Two bosons and an impurity in a one-dimensional trap

Two identical bosons A of mass 1 and an atom B of mass 1 move on a continuous line, each in a harmonic trap with ħ = ω = 1. Pairs repel by gδ(x − x′), with g(AA) = 2 and g(AB) = 5. E is the lowest level of odd parity of the internal motion, without the centre of mass's ½.

Bounds are rounded outwards (lower ones down, upper ones up). Gaps come from the printed numbers.

In mass-scaled coordinates this is a plane oscillator, where a pair of reduced mass μ makes a δ line of strength γ = g√μ: 2√(1/2) = 1.4142 for AA and 5√(1/2) = 3.5355 for AB. Each ordering fills a wedge of angle φ, with cos²φ = (1/2) × (1/2)/1² = 1/4 (60.00°) for AAB and cos²φ = (1/2) × (1/2)/1² = 1/4 (60.00°) for ABA. Free levels are 2, 4, 4, 6, 6, 6, 8, 8, …, and hard cores on all three pairs give 1 + 180°/60.00° in AAB, so 2 ≤ E ≤ 4.

In the free state with (1, 0) quanta along and across AA, √π V = 1.4142 + 2 × 3.5355 × 1/4 ≈ 3.182, so first order estimates 2 + 3.182/√π = 3.795.

Weinstein weakens each line by letting it act on only n Hermite modes. With G their free resolvent, each negative eigenvalue of 1/γ + G(ε) is a level lifted above ε. Take ε = 2.95 and the mode x exp(−x²/2), which leaves 1.45 for the motion across. On one line G = Γ(−0.475)/2Γ(0.025) = −0.0451. Between lines whose directions differ by θ, √π G = Σⱼ C(2j, j) 4⁻ʲ cos²ʲ⁻¹θ (cos²θ − 2j sin²θ)/(2j + 2 − ε):
AA and AB, θ = 60.00°: √(1/4) × [−1/0.95 − (5/8)/1.05 − (33/128)/3.05 − (85/1024)/5.05 − 0.0246/7.05 + …], so the whole series gives G = −0.4946
AB and the other AB, θ = 180° − 60.00°: −√(1/4) × [−1/0.95 − (5/8)/1.05 − (33/128)/3.05 − (85/1024)/5.05 − 0.0246/7.05 + …], so G = 0.4946.
On AA and the normalized sum of the AB modes (whose coupling to AA gains √2), 1/γ + G = [[0.7071 − 0.0451, −0.6995], [−0.6995, 0.2828 − 0.0451 + 0.4946]], with eigenvalues −0.0032 and 1.40. Of one free level under 2.95, none can stay, so E ≥ 2.95. At 3.01, [[0.716, −0.690], [−0.690, 0.779]] lifts zero of one, too few.

Rayleigh–Ritz with polynomials in each wedge's polar coordinates gives upper bounds. Gaps are relative to the shift from 2, about 0.980.
n | trial functions | lower | upper | gap | time
1 | 4 | 2.95 | 3.21 | 27% | 70 ms
2 | 12 | 2.9774 | 2.9820 | 0.47% | 80 ms
4 | 40 | 2.97953 | 2.97984 | 0.032% | 90 ms
8 | 84 | 2.979783 | 2.979827 | 0.0045% | 0.13 s
16 | 180 | 2.9798192 | 2.9798263 | 0.00072% | 0.24 s
32 | 288 | 2.9798250 | 2.9798263 | 0.00013% | 0.55 s
So 2.9798250 ≤ E ≤ 2.9798263. Eight modes give 2.340 without AA (whose trial ⟨V⟩ is 0.395) and 2.487 without AB (whose trial ⟨V⟩ is 0.144).

The same methods enclose the other low levels of this symmetry.
level | free | bounds (lower at n = 8) | all cores hard
second | 4 | [4.88743, 4.88759] | 3 + 180°/60.00° ≈ 6.000 in AAB
third | 4 | [5.577461, 5.577464] | 1 + 360°/60.00° ≈ 7.000 in AAB
fourth | 6 | [6.562972, 6.562976] | 1 + 360°/60.00° ≈ 7.000 in ABA
fifth | 6 | [6.82336, 6.82370] | 5 + 180°/60.00° ≈ 8.000 in AAB
sixth | 6 | [7.505949, 7.505963] | 3 + 360°/60.00° ≈ 9.000 in AAB

Scaling all couplings:
g(AA), g(AB) | lower at n = 16 | upper
0.2, 0.5 | 2.1651343 | 2.1651344
1, 2.5 | 2.6314213 | 2.6314238
4, 10 | 3.344180 | 3.344193
20, 50 | 3.842691 | 3.842703